Spectral gap of a quantum graph with 14 vertices and 19 wires

The wires are AB, DE, FJ, GI, HK, IM, JL, KL, LN of length 1; AC, AD, BC, BK, CI, DF, EF, EG, GH, HJ of length 3. The Hamiltonian is −d²/dx², with ψ continuous and outgoing slopes that add up to zero at each vertex, so λ₁ = 0. Bound the gap λ₂. Does deleting a wire raise it or lower it?

Bounds are rounded outwards (lower ones down, upper ones up). Percentages and ratios come from the printed bounds.

Cutting IM or LN disconnects the graph, so rearrangement compares it only with an interval of the same length 39 (Nicaise): λ₂ ≥ π²/1521 ≥ 0.00648.

From above, take ψ linear on each wire, with A = 7, B = 7, C = 11, D = −3, E = −4, F = −8, G = 1, H = −5, I = 5, J = −8, K = −5, L = −7, M = 5, N = −7.

wire | ℓ | ∫ψ′² | ∫ψ | ∫ψ²
AB | 1 | 0 | 7 | 49
AC | 3 | 16/3 | 27 | 247
AD | 3 | 100/3 | 6 | 37
BC | 3 | 16/3 | 27 | 247
BK | 3 | 48 | 3 | 39
CI | 3 | 12 | 24 | 201
DE | 1 | 1 | −7/2 | 37/3
DF | 3 | 25/3 | −33/2 | 97
EF | 3 | 16/3 | −18 | 112
EG | 3 | 25/3 | −9/2 | 13
FJ | 1 | 0 | −8 | 64
GH | 3 | 12 | −6 | 21
GI | 1 | 16 | 3 | 31/3
HJ | 3 | 3 | −39/2 | 129
HK | 1 | 0 | −5 | 25
IM | 1 | 0 | 5 | 25
JL | 1 | 1 | −15/2 | 169/3
KL | 1 | 4 | −6 | 109/3
LN | 1 | 0 | −7 | 49
all | 39 | 163 | 1/2 | 4411/3

With its mean removed, λ₂ ≤ 163/(4411/3 − (1/2)²/39) = 8476/76457 ≤ 0.1109.

On all such functions, ∫ψ′² − 0.108∫ψ² has the diagonal (1.415, 1.415, 0.676, 1.415, 1.415, 1.415, 1.415, 1.415, 2.153, 2.153, 2.153, 2.892, 0.964, 0.964) and the off-diagonals −1.018 for ℓ = 1 and −0.3873 for ℓ = 3. Of its pivots 1.41, 0.682, −0.080, 2.97, 1.07, 1.11, 1.24, 1.29, 1.84, 0.988, 1.54, 1.32, 0.307, 0.049, one is negative, so these functions' gap exceeds 0.108. The rest of a general ψ vanishes at the vertices, adds its energy without a cross term, and costs at least π²/9. By Cauchy–Schwarz, 1/λ₂ ≤ 1/0.108 + 9/π², so λ₂ ≥ 0.09831. Dividing the wires into equal elements, the same two arguments give:

length | nodes | lower | upper | width/upper | time
1 | 34 | 0.1032 | 0.1044 | 1.1% | 3 ms
1/2 | 73 | 0.10337 | 0.10365 | 0.27% | 6 ms
1/4 | 151 | 0.103407 | 0.103476 | 0.067% | 20 ms
1/8 | 307 | 0.103416 | 0.103434 | 0.017% | 80 ms

On a wire of length ℓ, a solution of energy k² is fixed by its end values, which allows an exact count. The number of levels below k² is Σ⌊kℓ/π⌋ plus the number of negative Gaussian pivots of the vertex matrix with diagonal Σ cot kℓ and off-diagonals −1/sin kℓ.

Here every kℓ is below π, so only the pivots count.

k | pivots, A to N | count
0.32158 | 4.39, 2.11, −0.340, 7.99, 3.14, 3.28, 3.78, 4.00, 5.62, 2.89, 4.75, 3.89, 0.942, 0.00056 | 1
0.32159 | 4.39, 2.11, −0.340, 7.99, 3.13, 3.28, 3.78, 4.00, 5.62, 2.88, 4.75, 3.89, 0.942, −8.2×10⁻⁵ | 2

The count alone gives 0.1034136 ≤ λ₂ ≤ 0.1034202, and its lower bound is 16 times the first one. The elements' best lower bound is sharper, so in all 0.103416 ≤ λ₂ ≤ 0.1034202.

Deleting a wire removes both a connection and some length. The same count is repeated for each wire that lies on a loop.

deleted | trial ψ at its vertices | new λ₂ ≥ | new λ₂ ≤ | change of midpoint
BK | 7, −5 | 0.061861 | 0.061862 | −40%
AD | 7, −3 | 0.064204 | 0.064205 | −38%
CI | 11, 5 | 0.071825 | 0.071826 | −31%
GH | 1, −5 | 0.079577 | 0.079578 | −23%
DF | −3, −8 | 0.099373 | 0.099374 | −3.9%
EG | −4, 1 | 0.082332 | 0.082333 | −20%
AC | 7, 11 | 0.11133 | 0.11134 | +7.7%
BC | 7, 11 | 0.11034 | 0.11035 | +6.7%
EF | −4, −8 | 0.10356 | 0.10357 | +0.14%
GI | 1, 5 | 0.047584 | 0.047585 | −54%
HJ | −5, −8 | 0.10740 | 0.10741 | +3.9%
KL | −5, −7 | 0.086468 | 0.086469 | −16%
DE | −3, −4 | 0.096875 | 0.096876 | −6.3%
JL | −8, −7 | 0.097992 | 0.097993 | −5.2%
AB | 7, 7 | 0.10616 | 0.10617 | +2.7%
FJ | −8, −8 | 0.059373 | 0.059375 | −43%
HK | −5, −5 | 0.10131 | 0.10132 | −2.0%

Among these, the largest rise is 7.7%, for AC, and the largest fall is 54%, for GI.